From DQ towards DQG, one inequality at a time: the H₆²⁺ chain at 1.6 Å, (4e, 6o)

The 6 protons lie in order on a line, with the spacing 1.6 Å. H is the Coulomb Hamiltonian of 4 electrons in all 6 orbitals of STO-6G, taken as natural orbitals of the lowest ¹Ag. This finite model is defined by its integrals in double precision, and its lower bounds say nothing about the continuum.

Orbitals (D2h labels; main atomic weights):
1 (ag): σ; H3/H4 1s 57%, H2/H5 1s 32%
2 (b₁u): σ; H2/H5 1s 49%, H1/H6 1s 34%
3 (ag): mixed σ; H3/H4 1s 40%, H1/H6 1s 36%
4 (b₁u): σ*; H3/H4 1s 77%, H1/H6 1s 20%
5 (b₁u): σ*; H2/H5 1s 49%, H1/H6 1s 46%
6 (ag): σ*; H1/H6 1s 52%, H2/H5 1s 45%

The determinant Φ with occupations |220000⟩ lies at −1.8950 hartree. E is H's lowest singlet eigenvalue, in millihartree (mEh) from there, and −E will be called the correlation energy. Starting from the DQ lower bound, how much does each short violated inequality of type G buy?

Energy bounds are rounded outwards (lower ones down, upper ones up). The gaps and percentages that follow come from the printed numbers.

⟨H⟩ is linear in the one- and two-electron density matrices (the moments), so its minimum under conditions that every state obeys is a lower bound, here certified in interval arithmetic. The minimizing moments are called the optimum. With annihilators a, occupations n = a†a and their total N, ⟨B†B⟩ ≥ 0 for any linear combination B of monomials aa (D), a†a† (Q) or a†a (G). The moments are spin-invariant, and obey the sum rules ⟨X(N − 4)⟩ = ⟨XS_z⟩ = 0 for X = 1 or a†a.

Full CI (57 ¹Ag functions) gives a state Ψ with the leading weights |220000⟩ 0.721, |202000⟩ 0.099, |111100⟩ 0.086, |020200⟩ 0.027, |022000⟩ 0.017, |110011⟩ 0.012 and occupations 1.769, 1.643, 0.351, 0.168, 0.035, 0.033. Ψ proves E ≤ −175.55 and is numerically exact, so a lower bound's gap to that is its own slack. DQ gives E ≥ −403.9, a gap of 130% of the correlation energy, and DQG gives E ≥ −190.69 (8.6%, in 0.04 s). Each step below finds a few monomials that expose a violation in the last optimum, imposes the condition on all their combinations (a small block of its matrix), and minimizes again. Progress is given as a share of the way from DQ to DQG. Moments are uncertified, and those of the DQ optimum include the occupations 1.027, 0.983, 0.950, 0.751, 0.139, 0.150.

Step 1. The optimum violates G on orbitals 1, 2 [σ]. Take B₁ = a†₂↓a₁↓ and B₂ = a†₁↑a₂↑.
rounded mean of | Ψ | DQ
B₁†B₁ = n₁↓(1−n₂↓) = n₁↓ − n₁↓n₂↓ | 0.158 | 0.135
B₂†B₂ = (1−n₁↑)n₂↑ = n₂↑ − n₁↑n₂↑ | 0.095 | 0.113
B₁†B₂ = a†₁↓a₂↓a†₁↑a₂↑ = a†₁↑a†₁↓a₂↓a₂↑ | 0.051 | −0.422
In the last column the cross term's size exceeds the Cauchy–Schwarz limit √(0.135×0.113) = 0.124. For B = B₁ + B₂, ⟨B†B⟩ = 0.135 + 0.113 − 2×0.422 = −0.596, against 0.355 in Ψ. Then E ≥ −402.7, up by 1.2, and 0.6% of the way.

Step 2. The optimum violates G on orbitals 1, 2 [σ], 3 [mixed σ] and 4 [σ*]. Take B₁ = a†₁↑a₂↑ and B₂ = a†₃↓a₄↓.
rounded mean of | Ψ | after step 1
B₁†B₁ = (1−n₁↑)n₂↑ = n₂↑ − n₁↑n₂↑ | 0.095 | 0.160
B₂†B₂ = (1−n₃↓)n₄↓ = n₄↓ − n₃↓n₄↓ | 0.069 | 0.107
B₁†B₂ = a†₂↑a₁↑a†₃↓a₄↓ = a†₂↑a†₃↓a₄↓a₁↑ | −0.016 | −0.307
In the last column the cross term's size exceeds the Cauchy–Schwarz limit √(0.160×0.107) = 0.131. For B = B₁ + B₂, ⟨B†B⟩ = 0.160 + 0.107 − 2×0.307 = −0.347, against 0.132 in Ψ. Then E ≥ −402.3, up by 0.4, and 0.8% of the way.

Step 3. The optimum violates G on orbitals 1, 2 [σ], 3 [mixed σ] and 4 [σ*]. Take B₁ = a†₂↓a₁↓, B₂ = a†₁↑a₂↑ and B₃ = a†₃↓a₄↓.
rounded mean of | Ψ | after step 2
B₁†B₁ = n₁↓(1−n₂↓) = n₁↓ − n₁↓n₂↓ | 0.158 | 0.280
B₂†B₂ = (1−n₁↑)n₂↑ = n₂↑ − n₁↑n₂↑ | 0.095 | 0.253
B₃†B₃ = (1−n₃↓)n₄↓ = n₄↓ − n₃↓n₄↓ | 0.069 | 0.186
B₁†B₂ = a†₁↓a₂↓a†₁↑a₂↑ = a†₁↑a†₁↓a₂↓a₂↑ | 0.051 | −0.266
B₁†B₃ = a†₁↓a₂↓a†₃↓a₄↓ = a†₁↓a†₃↓a₄↓a₂↓ | −0.048 | −0.215
B₂†B₃ = a†₂↑a₁↑a†₃↓a₄↓ = a†₂↑a†₃↓a₄↓a₁↑ | −0.016 | −0.217
For B = B₁ + B₂ + B₃, the last column gives ⟨B†B⟩ = 0.280 + 0.253 + 0.186 − 2×0.266 − 2×0.215 − 2×0.217 = −0.677, against 0.296 in Ψ. Then E ≥ −382.3, up by 20.0, and 10% of the way.

Step 4. The optimum violates G on orbitals 1 [σ] and 3 [mixed σ]. Take B₁ = a†₃↓a₁↓ and B₂ = a†₁↑a₃↑.
rounded mean of | Ψ | after step 3
B₁†B₁ = n₁↓(1−n₃↓) = n₁↓ − n₁↓n₃↓ | 0.775 | 0.238
B₂†B₂ = (1−n₁↑)n₃↑ = n₃↑ − n₁↑n₃↑ | 0.066 | 0.220
B₁†B₂ = a†₁↓a₃↓a†₁↑a₃↑ = a†₁↑a†₁↓a₃↓a₃↑ | −0.119 | −0.362
In the last column the cross term's size exceeds the Cauchy–Schwarz limit √(0.238×0.220) = 0.229. For B = B₁ + B₂, ⟨B†B⟩ = 0.238 + 0.220 − 2×0.362 = −0.266, against 0.603 in Ψ. Then E ≥ −381.6, up by 0.7, and 10% of the way.

Step 5. The optimum violates G on orbitals 1, 2 [σ] and 5, 6 [σ*]. Take B₁ = a†₂↓a₆↓ and B₂ = a†₁↑a₅↑.
rounded mean of | Ψ | after step 4
B₁†B₁ = (1−n₂↓)n₆↓ = n₆↓ − n₂↓n₆↓ | 0.010 | 0.041
B₂†B₂ = (1−n₁↑)n₅↑ = n₅↑ − n₁↑n₅↑ | 0.008 | 0.022
B₁†B₂ = a†₆↓a₂↓a†₁↑a₅↑ = −a†₁↑a†₆↓a₅↑a₂↓ | 0.000 | −0.086
In the last column the cross term's size exceeds the Cauchy–Schwarz limit √(0.041×0.022) = 0.030. For B = B₁ + B₂, ⟨B†B⟩ = 0.041 + 0.022 − 2×0.086 = −0.109, against 0.018 in Ψ. Then E ≥ −380.6, up by 1.0, and 11% of the way.

Step 6. The optimum violates G on orbitals 1 [σ], 3 [mixed σ] and 6 [σ*]. Take B₁ = a†₃↑a₃↓ and B₂ = a†₁↑a₆↓.
rounded mean of | Ψ | after step 5
B₁†B₁ = (1−n₃↑)n₃↓ = n₃↓ − n₃↑n₃↓ | 0.047 | 0.020
B₂†B₂ = (1−n₁↑)n₆↓ = n₆↓ − n₁↑n₆↓ | 0.009 | 0.017
B₁†B₂ = a†₃↓a₃↑a†₁↑a₆↓ = −a†₁↑a†₃↓a₆↓a₃↑ | 0.001 | 0.071
In the last column the cross term's size exceeds the Cauchy–Schwarz limit √(0.020×0.017) = 0.018. For B = B₁ − B₂, ⟨B†B⟩ = 0.020 + 0.017 − 2×0.071 = −0.105, against 0.054 in Ψ. Then E ≥ −379.6, up by 1.0, and 11% of the way.

Step 7. The optimum violates G on orbitals 1, 2 [σ], 3 [mixed σ] and 4 [σ*]. Take B₁ = a†₃↓a₁↓, B₂ = a†₁↑a₃↑ and B₃ = a†₂↓a₄↓.
rounded mean of | Ψ | after step 6
B₁†B₁ = n₁↓(1−n₃↓) = n₁↓ − n₁↓n₃↓ | 0.775 | 0.274
B₂†B₂ = (1−n₁↑)n₃↑ = n₃↑ − n₁↑n₃↑ | 0.066 | 0.217
B₃†B₃ = (1−n₂↓)n₄↓ = n₄↓ − n₂↓n₄↓ | 0.047 | 0.133
B₁†B₂ = a†₁↓a₃↓a†₁↑a₃↑ = a†₁↑a†₁↓a₃↓a₃↑ | −0.119 | −0.244
B₁†B₃ = a†₁↓a₃↓a†₂↓a₄↓ = a†₁↓a†₂↓a₄↓a₃↓ | −0.066 | −0.057
B₂†B₃ = a†₃↑a₁↑a†₂↓a₄↓ = −a†₂↓a†₃↑a₄↓a₁↑ | 0.012 | −0.159
For B = B₁ + B₂ + B₃, the last column gives ⟨B†B⟩ = 0.274 + 0.217 + 0.133 − 2×0.244 − 2×0.057 − 2×0.159 = −0.296, against 0.542 in Ψ. Then E ≥ −376.6, up by 3.0, and 13% of the way.

Step 8. The optimum violates G on orbitals 1, 2 [σ], 3 [mixed σ] and 4 [σ*]. Take B₁ = a†₂↓a₃↓, B₂ = a†₂↑a₁↑ and B₃ = a†₃↑a₄↑.
rounded mean of | Ψ | after step 7
B₁†B₁ = (1−n₂↓)n₃↓ = n₃↓ − n₂↓n₃↓ | 0.129 | 0.337
B₂†B₂ = n₁↑(1−n₂↑) = n₁↑ − n₁↑n₂↑ | 0.158 | 0.324
B₃†B₃ = (1−n₃↑)n₄↑ = n₄↑ − n₃↑n₄↑ | 0.069 | 0.149
B₁†B₂ = a†₃↓a₂↓a†₂↑a₁↑ = a†₂↑a†₃↓a₂↓a₁↑ | −0.002 | −0.120
B₁†B₃ = a†₃↓a₂↓a†₃↑a₄↑ = −a†₃↑a†₃↓a₄↑a₂↓ | 0.000 | −0.211
B₂†B₃ = a†₁↑a₂↑a†₃↑a₄↑ = a†₁↑a†₃↑a₄↑a₂↑ | −0.048 | −0.140
For B = B₁ + B₂ + B₃, the last column gives ⟨B†B⟩ = 0.337 + 0.324 + 0.149 − 2×0.120 − 2×0.211 − 2×0.140 = −0.132, against 0.256 in Ψ. Then E ≥ −374.2, up by 2.4, and 14% of the way.

Step 9. The optimum violates G on orbitals 1, 2 [σ], 3 [mixed σ] and 6 [σ*]. Take B₁ = a†₁↑a₃↓, B₂ = a†₂↑a₂↓ and B₃ = a†₃↑a₆↓.
rounded mean of | Ψ | after step 8
B₁†B₁ = (1−n₁↑)n₃↓ = n₃↓ − n₁↑n₃↓ | 0.043 | 0.192
B₂†B₂ = (1−n₂↑)n₂↓ = n₂↓ − n₂↑n₂↓ | 0.052 | 0.097
B₃†B₃ = (1−n₃↑)n₆↓ = n₆↓ − n₃↑n₆↓ | 0.013 | 0.036
B₁†B₂ = a†₃↓a₁↑a†₂↑a₂↓ = −a†₂↑a†₃↓a₂↓a₁↑ | 0.002 | 0.118
B₁†B₃ = a†₃↓a₁↑a†₃↑a₆↓ = −a†₃↑a†₃↓a₆↓a₁↑ | 0.000 | 0.036
B₂†B₃ = a†₂↓a₂↑a†₃↑a₆↓ = a†₂↓a†₃↑a₆↓a₂↑ | 0.002 | −0.072
For B = B₁ − B₂ − B₃, the last column gives ⟨B†B⟩ = 0.192 + 0.097 + 0.036 − 2×0.118 − 2×0.036 − 2×0.072 = −0.127, against 0.108 in Ψ. Then E ≥ −373.3, up by 0.9, and 14% of the way.

Step 10. The optimum violates G on orbitals 1, 2 [σ], 3 [mixed σ] and 4 [σ*]. Take B₁ = a†₃↑a₁↓, B₂ = a†₁↑a₃↓ and B₃ = a†₂↑a₄↓.
rounded mean of | Ψ | after step 9
B₁†B₁ = n₁↓(1−n₃↑) = n₁↓ − n₁↓n₃↑ | 0.752 | 0.275
B₂†B₂ = (1−n₁↑)n₃↓ = n₃↓ − n₁↑n₃↓ | 0.043 | 0.203
B₃†B₃ = (1−n₂↑)n₄↓ = n₄↓ − n₂↑n₄↓ | 0.023 | 0.138
B₁†B₂ = a†₁↓a₃↑a†₁↑a₃↓ = −a†₁↑a†₁↓a₃↓a₃↑ | 0.119 | 0.170
B₁†B₃ = a†₁↓a₃↑a†₂↑a₄↓ = a†₁↓a†₂↑a₄↓a₃↑ | 0.095 | −0.048
B₂†B₃ = a†₃↓a₁↑a†₂↑a₄↓ = −a†₂↑a†₃↓a₄↓a₁↑ | 0.016 | 0.131
For B = B₁ − B₂ + B₃, the last column gives ⟨B†B⟩ = 0.275 + 0.203 + 0.138 − 2×0.170 − 2×0.048 − 2×0.131 = −0.082, against 0.738 in Ψ. Then E ≥ −372.8, up by 0.5, and 15% of the way.

Some later steps, taken in the same way:
step | type | the block's lowest eigenvalue | E ≥ | of the way | gap over −E
15 | G | −0.012 | −369.0 | 16% | 110%
20 | G | −0.0042 | −368.8 | 16% | 110%
24 | G | −0.0010 | −368.7 | 17% | 110%

At step 10, withdrawing the block of step 1, 2, 3, 4, 5, 6, 7, 8, 9 or 10 would cost under 0.1, under 0.1, 19.3, under 0.1, 0.1, 3.6, 0.1, 3.6, 1.4 or 0.5 mEh. After step 24 the search finds nothing more to add. After step 24, the whole matrix still has an eigenvalue of −0.75 in G.